Which of P, Q, G, T1 and T2 are needed: 10 electrons in 8 orbitals of chlorosilane with its Si–H5 bond stretched to 2.00 Å

Chlorosilane (ClH₃Si, SMILES Cl[SiH3]), with its Si–H5 bond stretched from 1.46 to 2.00 Å. Its heavy atoms lie in the xy plane. Bond lengths in Å: Cl–Si 2.01; Si–H3 1.46. We keep 10 electrons in 8 localized RHF/cc-pVDZ orbitals, and freeze the other 24. Filled in the mean field: 1 = σ(Cl–Si), 2 = σ(Si–H3), 3 = σ(Si–H5), 4 = p(Cl), 5 = pz(Cl). Empty: 6 = σ*(Cl–Si), 7 = σ*(Si–H5), 8 = σ*(Si–H3).

H = Σ h_pq E_pq + ½ Σ (pq|rs)(E_pq E_rs − δ_qr E_ps), where E_pq = a_p†a_q + b_p†b_q, and a and b annihilate up and down electrons. Our bounds are for this finite model, defined by these rounded integrals, with h_pq = h_qp, (pq|rs) = (qp|rs) = (rs|pq) and all others zero. Repulsion integrals under 15 were replaced by their mean field. All energies are in millihartree.
h11 = −4198, h22 = −3023, h33 = −2651, h44 = −3540, h55 = −3537, h66 = −2897, h77 = −2496, h88 = −2487, h12 = −66, h13 = −48, h14 = 30, h15 = −31, h16 = −215, h17 = 59, h18 = 29, h23 = −53, h24 = −14, h25 = −28, h26 = 147, h27 = −59, h28 = −157, h34 = 66, h36 = 123, h37 = −271, h38 = −68, h47 = −93, h48 = 17, h58 = 39, h67 = 143, h68 = 161, h78 = −100
(11|11) = 631, (11|22) = 264, (11|33) = 236, (11|44) = 461, (11|55) = 461, (11|66) = 408, (11|77) = 273, (11|88) = 291, (22|22) = 597, (22|33) = 244, (22|44) = 202, (22|55) = 204, (22|66) = 304, (22|77) = 274, (22|88) = 495, (33|33) = 488, (33|44) = 190, (33|55) = 185, (33|66) = 266, (33|77) = 433, (33|88) = 259, (44|44) = 512, (44|55) = 457, (44|66) = 320, (44|77) = 219, (44|88) = 224, (55|55) = 514, (55|66) = 320, (55|77) = 212, (55|88) = 227, (66|66) = 360, (66|77) = 290, (66|88) = 310, (77|77) = 422, (77|88) = 285, (88|88) = 459
(14|14) = 49, (15|15) = 49, (16|16) = 70, (26|26) = 20, (27|27) = 15, (28|28) = 112, (36|36) = 15, (37|37) = 119, (45|45) = 28, (67|67) = 21, (68|68) = 23, (78|78) = 19
(11|16) = 63, (11|17) = −20, (11|18) = −15, (11|26) = −31, (11|28) = 40, (11|34) = −15, (11|36) = −25, (11|37) = 52, (11|47) = 16, (11|67) = −37, (11|68) = −40, (22|15) = 16, (22|16) = −40, (22|18) = 30, (22|28) = −77, (22|37) = 55, (22|38) = 34, (22|58) = 22, (22|67) = 16, (22|78) = 20, (33|14) = −16, (33|16) = −32, (33|17) = 23, (33|27) = 29, (33|28) = 33, (33|37) = −61, (33|47) = −26, (33|68) = 15, (33|78) = 16, (44|16) = 81, (44|17) = −22, (44|18) = −18, (44|26) = −21, (44|28) = 23, (44|36) = −18, (44|37) = 29, (44|47) = 42, (44|48) = −17, (44|58) = −26, (44|67) = −27, (44|68) = −30, (55|16) = 82, (55|17) = −21, (55|18) = −19, (55|26) = −21, (55|28) = 22, (55|36) = −18, (55|37) = 30, (55|47) = 35, (55|58) = −32, (55|67) = −28, (55|68) = −29, (66|28) = 39, (66|37) = 54, (77|16) = −32, (77|17) = 19, (77|27) = 21, (77|28) = 36, (77|37) = −43, (77|47) = −23, (88|16) = −36, (88|18) = 22, (88|28) = −61, (88|37) = 55, (88|38) = 23, (88|58) = 19
(14|46) = 15, (15|56) = 15, (16|17) = −15, (16|18) = −15, (16|47) = 19, (16|58) = −16, (26|68) = 18, (36|67) = 15

We want the energy E of the lowest singlet to within 0.7. In which order should the standard conditions be added, and which make others redundant? The variational 2-RDM (two-electron reduced density matrix) lower bound, or bootstrap, is a semidefinite program. Its unknowns are the one- and two-body moments (expectation values), and it minimizes ⟨H⟩ under conditions that the true state meets. The moments that it finds, the minimizer, need not be those of any state. They can be taken real, and averaged over spin rotations. They obey the sum rules ⟨N⟩ = 10, ⟨E_pq N⟩ = 10⟨E_pq⟩ and ⟨S²⟩ = 0, with ⟨b_p†a_q S₊⟩ = 0 since S₊ = Σ a_p†b_p annihilates a singlet. The usual conditions are ⟨O†O⟩ ≥ 0 for every O that removes two electrons (the P condition), adds two (Q) or moves one (G), and each splits into a singlet and a triplet block by the spin of O. We start with P alone. We leave aside doublet T2, which is by far the largest block. At each step we try several further conditions, and keep the cheapest that meets the target, or else the cheapest that gains at least nine tenths as much as the best.

For orbital 1, say, α1 = a1†a1, β1 = b1†b1, α1′ = 1 − α1, n1 = E11, m1 = 2 − n1, S1 is its spin, and z1, s1 and d1 project on zero, single and double occupation. A configuration lists the number of electrons in each orbital. The upper bound comes from a truncated configuration-interaction (CI) trial state, here multireference CISD (up to two electrons moved from 22222000, 22022020 or 20222002), at −19827.965. Its main configurations, with their weights rounded down, are 22222000 95.9%, 22022020 2.7%, 20222002 0.73%, 02222200 0.19%, 12212110 0.07%, 12221101 0.03%. We build several such states with the help of full CI, which is affordable here, and pick one with a small error. Full CI also guides the search, by showing how much is left to gain. Numbers are computed in floating point unless they are called proved. Proved bounds are rounded outwards. Unproved energies and gains can be off by 1 in their last digit, as we round them so that they add up. Working uses the printed numbers, an expectation value given without working uses the unrounded moments, and a 0 may be a small number rounded.

Step 1. P alone gives −25750.936, which leaves a gap of 5922.971. We show a few of the moments, rounded, in units of 10⁻³. We mostly pick ones that differ a lot from the trial state's, or that a test below depends on.
moment | meaning | trial state | minimizer
m2 | holes in σ(Si–H3) | 16 | −2666
z1 | σ(Cl–Si) empty | 2 | −3250
z2 | σ(Si–H3) empty | 8 | −3651
m1m2 | holes in σ(Cl–Si) times holes in σ(Si–H3) | 0 | 21707
S1·S2 | spin correlation of σ(Cl–Si) and σ(Si–H3) | 0 | −2977
E61 | an electron from σ(Cl–Si) to σ*(Cl–Si) | −7 | 1366
E82 | an electron from σ(Si–H3) to σ*(Si–H3) | −1 | −851
Against the trial state, the minimizer changes the terms of H that move no electrons by −3411.47. Among the others, it saves most on moving an electron from σ(Cl–Si) to σ*(Cl–Si) (−1563.34).

To find the numbered tests, we scan thousands of simple inequalities at the minimizer, and pick a few that it breaks, favouring short ones with a large estimated gain.

(1) This tests a diagonal element of Q on σ(Si–H3), with u = a2†b2†.
⟨u†u⟩ = ⟨α2′β2′⟩ = ⟨z2⟩ = −3651, which is impossible. The trial state gives 7.9.

(2) X = α2′ − α1′ − β1′ takes integer values, so X(X − 1) ≥ 0.
⟨½X(X − 1)⟩ = ⟨α1′ + β1′ + α1′β1′ − α1′α2′ − β1′α2′⟩ = −1126 + (−1126) + (−3250) − 4435 − 6419 = −16356, which is impossible. The trial state gives 8.6.

Erdahl's T1 condition is ⟨O†O + OO†⟩ ≥ 0 for any sum O of products of three annihilators. The three-body terms cancel. T2 is like T1, but for products of a creator followed by two annihilators. Doublet or quartet limits O to that spin.
A condition's cost is its number of Lagrange multipliers: one for an equation or inequality, and r(r + 1)/2 for each spin block with r rows, which makes 6304 for P, Q and G. Its least eigenvalue is that of its matrix at the current minimizer, in the moments' units, with a row for each distinct product of operators. Its gain is the rise in the bound when we add it and solve again.
condition | cost | least eigenvalue | gain
singlet Q | 666 | −3981 | 4143.301
triplet Q | 406 | −1499 | 3707.474
singlet G | 2080 | −19914 | 5900.386
triplet G | 2080 | −9957 | 4911.111
doublet T1 | 14196 | −3989 | 4790.104
quartet T1 | 1596 | −1500 | 3293.857
quartet T2 | 25200 | −9961 | 5599.193
We keep singlet G, and the gap falls to 22.585.

Step 2.
moment | meaning | trial state | minimizer
d7 | σ*(Si–H5) doubly occupied | 28 | 42
m1n6 | holes in σ(Cl–Si) times electrons in σ*(Cl–Si) | 10 | 30
S1·S6 | spin correlation of σ(Cl–Si) and σ*(Cl–Si) | −1 | −22
S4·S5 | spin correlation of p(Cl) and pz(Cl) | 0 | −23
E82² | a pair from σ(Si–H3) to σ*(Si–H3) | −174 | −298
With K = n6 + n7 + n8 electrons excited, ⟨K(K − 1)⟩/⟨K⟩ would be 1 for double excitations alone. It is 1.03 in the trial state and 2.91 in the minimizer, whose excitations come in larger bunches.

(3) This tests the spins and occupations of σ(Cl–Si) and σ*(Cl–Si) with the Q operators u = a1†b6† and v = b1†a6†.
⟨u†u⟩ = ⟨α1′β6′⟩ = ⟨½ m1 − ¼ m1n6 − ⅓ S1·S6⟩ = ½(13) − ¼(30) − ⅓(−22) ≈ 6.3
⟨v†v⟩ = ⟨β1′α6′⟩ = ⟨½ m1 − ¼ m1n6 − ⅓ S1·S6⟩ = ½(13) − ¼(30) − ⅓(−22) ≈ 6.3
⟨u†v⟩ = ⟨−a1†b6†b1a6⟩ = ⟨⅔ S1·S6⟩ = ⅔(−22) ≈ −14.7
For O = u + v, ⟨O†O⟩ = 6.3 + 6.3 + 2(−14.7) = −16.8, which is impossible. The trial state gives 0.6.

(4) The spin of σ*(Si–H5) can't pair fully with σ(Si–H5), p(Cl) and pz(Cl) at once. They have spin j ≤ 3/2, and its product with a spin ½ is at least −(j + 1)/2. So S7·(S3 + S4 + S5) ≥ −(5/4) s7.
⟨(5/4) s7 + S3·S7 + S4·S7 + S5·S7⟩ = (5/4)(−19) + (−12) + (−2) + 4 ≈ −34, which is impossible. The trial state gives 1.2.

condition | cost | least eigenvalue | gain
singlet Q | 666 | −63 | 13.853
triplet Q | 406 | −10 | 5.767
triplet G | 2080 | −47 | 16.145
doublet T1 | 14196 | −62 | 17.818
quartet T1 | 1596 | −8.0 | 3.796
quartet T2 | 25200 | −55 | 19.925
We keep quartet T2, and the gap falls to 2.660.

Step 3. The unit is now 10⁻⁴.
moment | meaning | trial state | minimizer
n6 | electrons in σ*(Cl–Si) | 63 | 141
z1 | σ(Cl–Si) empty | 24 | 2
z5 | pz(Cl) empty | 0 | −15
m2m3 | holes in σ(Si–H3) times holes in σ(Si–H5) | 12 | 160
E61E74 | electrons from σ(Cl–Si) to σ*(Cl–Si) and from p(Cl) to σ*(Si–H5) | −531 | −872
⟨K(K − 1)⟩/⟨K⟩ is 1.35, against 1.03 in the trial state.

(5) X = m4 + m5, or 4 less the electrons in p(Cl) and pz(Cl), takes integer values, so X² ≥ X.
⟨X⟩ = ⟨m4 + m5⟩ = 45 + 43 = 88
⟨X²⟩ = ⟨m4 + m5 + 2 z4 + 2 z5 + 2 m4m5⟩ = 45 + 43 + 2(−13) + 2(−15) + 2(0) = 32
⟨½X(X − 1)⟩ = ½(32) − ½(88) = −28, which is impossible. The trial state gives 0.1.

(6) This tests the amplitude for moving a pair from σ(Cl–Si) to σ*(Cl–Si) with the Q operators u = a1†b1† and v = a6†b6†.
⟨u†u⟩ = ⟨α1′β1′⟩ = ⟨z1⟩ = 2
⟨v†v⟩ = ⟨α6′β6′⟩ = ⟨1 − n6 + d6⟩ = 10000 − 141 + 42 = 9901
⟨u†v⟩ = ⟨a6†b6†b1a1⟩ = ⟨½ E61²⟩ = ½(−999) = −499.5
For O = 20u + v, ⟨O†O⟩ = 400(2) + 9901 + 40(−499.5) = −9279, which is impossible. The trial state gives 1848.

condition | cost | least eigenvalue | gain
singlet Q | 666 | −46 | 1.911
triplet Q | 406 | −6.2 | 0.468
triplet G | 2080 | −18 | 0.851
doublet T1 | 14196 | −32 | 0.890
quartet T1 | 1596 | −3.3 | 0.029
The last addition has cut the gain of quartet T1 from 3.796 to 0.029. We keep singlet Q, and the gap falls to 0.749.

Step 4. The unit is now 10⁻⁵.
moment | meaning | trial state | minimizer
m2m3 | holes in σ(Si–H3) times holes in σ(Si–H5) | 122 | 1153
m3n8 | holes in σ(Si–H5) times electrons in σ*(Si–H3) | 145 | 1187
m4m5 | holes in p(Cl) times holes in pz(Cl) | 0 | −57
E45E53 | electrons from pz(Cl) to p(Cl) and from σ(Si–H5) to pz(Cl) | 0 | 7
E61E74 | electrons from σ(Cl–Si) to σ*(Cl–Si) and from p(Cl) to σ*(Si–H5) | −5311 | −6513
Against the trial state, the minimizer changes the terms of H that move no electrons by +1.54. Among the others, it saves most on moving two electrons from σ(Cl–Si) and p(Cl) to σ*(Cl–Si) and σ*(Si–H5) (−0.46), then two electrons from σ(Cl–Si) and pz(Cl) to σ*(Cl–Si) and σ*(Si–H3) (−0.29), then a pair from σ(Si–H3) to σ*(Si–H3) (−0.24).
⟨K(K − 1)⟩/⟨K⟩ is 1.39, against 1.03 in the trial state.

(7) This tests the amplitude for moving an electron from σ(Si–H5) to p(Cl) with the Q operators u = b4†a5† and v = a3†b5†.
⟨u†u⟩ = ⟨β4′α5′⟩ = ⟨¼ m4m5 − ⅓ S4·S5⟩ = ¼(−57) − ⅓(−15) = −9.25, which is already impossible
⟨v†v⟩ = ⟨α3′β5′⟩ = ⟨¼ m3m5 − ⅓ S3·S5⟩ = ¼(87) − ⅓(−5) ≈ 23.4
⟨u†v⟩ = ⟨−a5†b4†b5a3⟩ = ⟨⅙ E43m5 − ⅓ E45E53⟩ = ⅙(1) − ⅓(7) ≈ −2.2
For O = 8u + v, ⟨O†O⟩ = 64(−9.25) + 23.4 + 16(−2.2) ≈ −604, which is impossible. The trial state gives 1.6.

condition | cost | least eigenvalue | gain
triplet Q | 406 | −20 | 0.225
triplet G | 2080 | −11 | 0.010
doublet T1 | 14196 | −42 | 0.190
quartet T1 | 1596 | −15 | 0.015
We keep triplet Q, and the gap falls to 0.524.

That meets the target. Have later blocks made earlier ones redundant? We try without each, as long as one of P, Q and G stays whole to keep the moments bounded.
without | cost saved | gap
singlet P | 666 | 0.707
triplet P | 406 | 0.524
singlet G | 2080 | 1.776
quartet T2 | 25200 | 4.000
singlet Q | 666 | 2.192
triplet Q | 406 | 0.749
We drop triplet P, the most costly that the target can spare.

without | cost saved | gap
singlet P | 666 | 0.707
singlet G | 2080 | 1.785
quartet T2 | 25200 | 4.473
The target needs each of these.

T2′ extends T2 by letting each of its two squares add its own single annihilators, on any of the same orbitals, to O.
We are left with singlet P, singlet G, quartet T2, singlet Q and triplet Q, which cost 29018 and leave 0.524. For comparison, P, Q and G leave 1.809, and all nine blocks leave 0.360. Adding all of T2′ to those, at a cost of 164856, would leave 0.081.

For the conditions that we kept, the Lagrange multipliers write H as a constant plus terms with nonnegative expectation values (a sum-of-squares certificate, too long to print). Rounding them and the trial state, checking in exact arithmetic and rounding the result outwards proves −19828.490 ≤ E ≤ −19827.965.
Evaluating the certificate in the trial state shows where the remaining gap is, rounded so as to add up: 0.024 in singlet P, 0.085 in singlet G, 0.299 in quartet T2, 0.075 in singlet Q and 0.041 in triplet Q. Full CI gives −19828.026, so 0.061 of the gap is the trial state's own error.